Rydberg blockade on a 7-site patch of the Lieb lattice, at detuning Δ = 1

7 atoms sit on a square grid of spacing 1 (dots are empty):
  .  .  1  .
  2  3  4  5
  .  .  6  .
  .  .  7  .
A radius of 1.6 blockades 10 pairs: 1–3, 1–4, 1–5, 2–3, 3–4, 3–6, 4–5, 4–6, 5–6, 6–7. No such pair may be doubly excited. In units of half the Rabi frequency, H = −Σ σˣᵢ − Δk on the allowed configurations, where k counts excited atoms and Δ = 1. Bound the lowest energy E₀.

Bounds, including those on Hψ/ψ, ⟨k⟩ and the cliques' levels, are rounded outwards (lower ones down, upper ones up). Widths come from the printed bounds.

Keeping the blockade only inside the cliques {1,4,5}, {2,3}, {6,7} enlarges the space, which can only lower the energy. Each clique is then a superatom whose drive grows as √size, with lowest level −(1 + √(1 + 4×3))/2 > −2.303 and −(1 + √(1 + 4×2))/2 = −2, so E₀ ≥ −2.303 − 2×2 = −6.303.

Off-diagonal elements are ≤ 0, so E₀ ≥ min Hψ/ψ for any ψ > 0 (Barta). The N(k) configurations with k excitations leave at most F(k) atoms free to be excited. Take ψ = 0.8ᵏ. Then Hψ/ψ (last column) is lowest for an excited set that leaves the most free:
k | N | such a set | its free atoms | F | −k/0.8 − k − 0.8F ≥
0 | 1 | {} | {1…7} | 7 | −5.6
1 | 7 | {2} | {1,4,5,6,7} | 5 | −6.25
2 | 11 | {2,7} | {1,4,5} | 3 | −6.9
3 | 5 | {1,2,6} | {} | 0 | −6.75
So this ψ gives E₀ ≥ −6.90. From above, ψ = 1.1ᵏ weights the rows by N×1.21ᵏ ≈ 1, 8.47, 16.1, 8.86. The unrounded weights give ⟨k⟩ ≥ 1.953, so E₀ ≤ −(1 + 2/1.1)⟨k⟩ ≤ −5.50.

Now let ψ be any function of k. Barta gives E₀ ≥ −6.65 if every ratio r(k) = ψ(k+1)/ψ(k) has F(k)r(k) ≤ 6.65 − k − k/r(k−1). Rounding each down:
  r(0) = 6.65/7 → 0.95
  r(1) = (6.65 − 1 − 1/0.95)/5 → 0.919
  r(2) = (6.65 − 2 − 2/0.919)/3 → 0.824
and finally 6.65 − 3 − 3/0.824 ≈ 0.0092 ≥ 0. This is a tridiagonal eigenproblem with squared off-diagonals (k+1)F(k) = 7, 10, 9. Rayleigh's upper bound replaces F(k) by its mean (k+1)N(k+1)/N(k), giving 7, 2²×11/7 ≈ 6.29, 3²×5/11 ≈ 4.09.

Or each excited atom brings its own factor:
atoms | neighbours | factor | true occupation ≈
2, 7 | 2: {3} | 1.09 | 0.61
1, 5 | 1: {3,4,5} | 0.85 | 0.24
3, 6 | 3: {1,2,4,6} | 0.85 | 0.08
4 | 4: {1,3,5,6} | 0.69 | 0.13
Of the 24 configurations, none is worse than the first of these three:
  {2,4,7} excited, none free: −3 − 2/1.09 − 1/0.69 ≥ −6.285
  {1,2,6} excited, none free: −3 − 2/0.85 − 1/1.09 ≥ −6.271
  none excited, all free: −4×0.85 − 2×1.09 − 0.69 ≥ −6.270
So E₀ ≥ −6.285, against −6.90 with one factor.

Barta's and Rayleigh's bounds, each optimized separately, with parameters counted after symmetry and widths relative to the 2.7727 that driving provably gains below −3:
  ψ(k), from the two tridiagonal eigenvalues (3 parameters): [−6.6460, −5.5353], 40%
  a factor per excited atom (4 parameters): [−6.2725, −5.7431], 19%
  × a function of k (6 parameters): [−6.0733, −5.7458], 12%
  × a factor per free atom (8 parameters): [−5.8476, −5.7713], 2.8%
  × pair factors at distance 2 in the blockade graph (11 parameters): [−5.8090, −5.7719], 1.3%
  eigenvector (all 24 configurations): [−5.7728, −5.7727]

Eigenvectors also give E₀ ≥ −5.2949 at Δ = 0.75 and −6.2834 at 1.25. By concavity in Δ, the ground state's ⟨k⟩ lies between 4(5.7727 − 5.2949) = 1.9112 and 4(6.2834 − 5.7727) = 2.0428.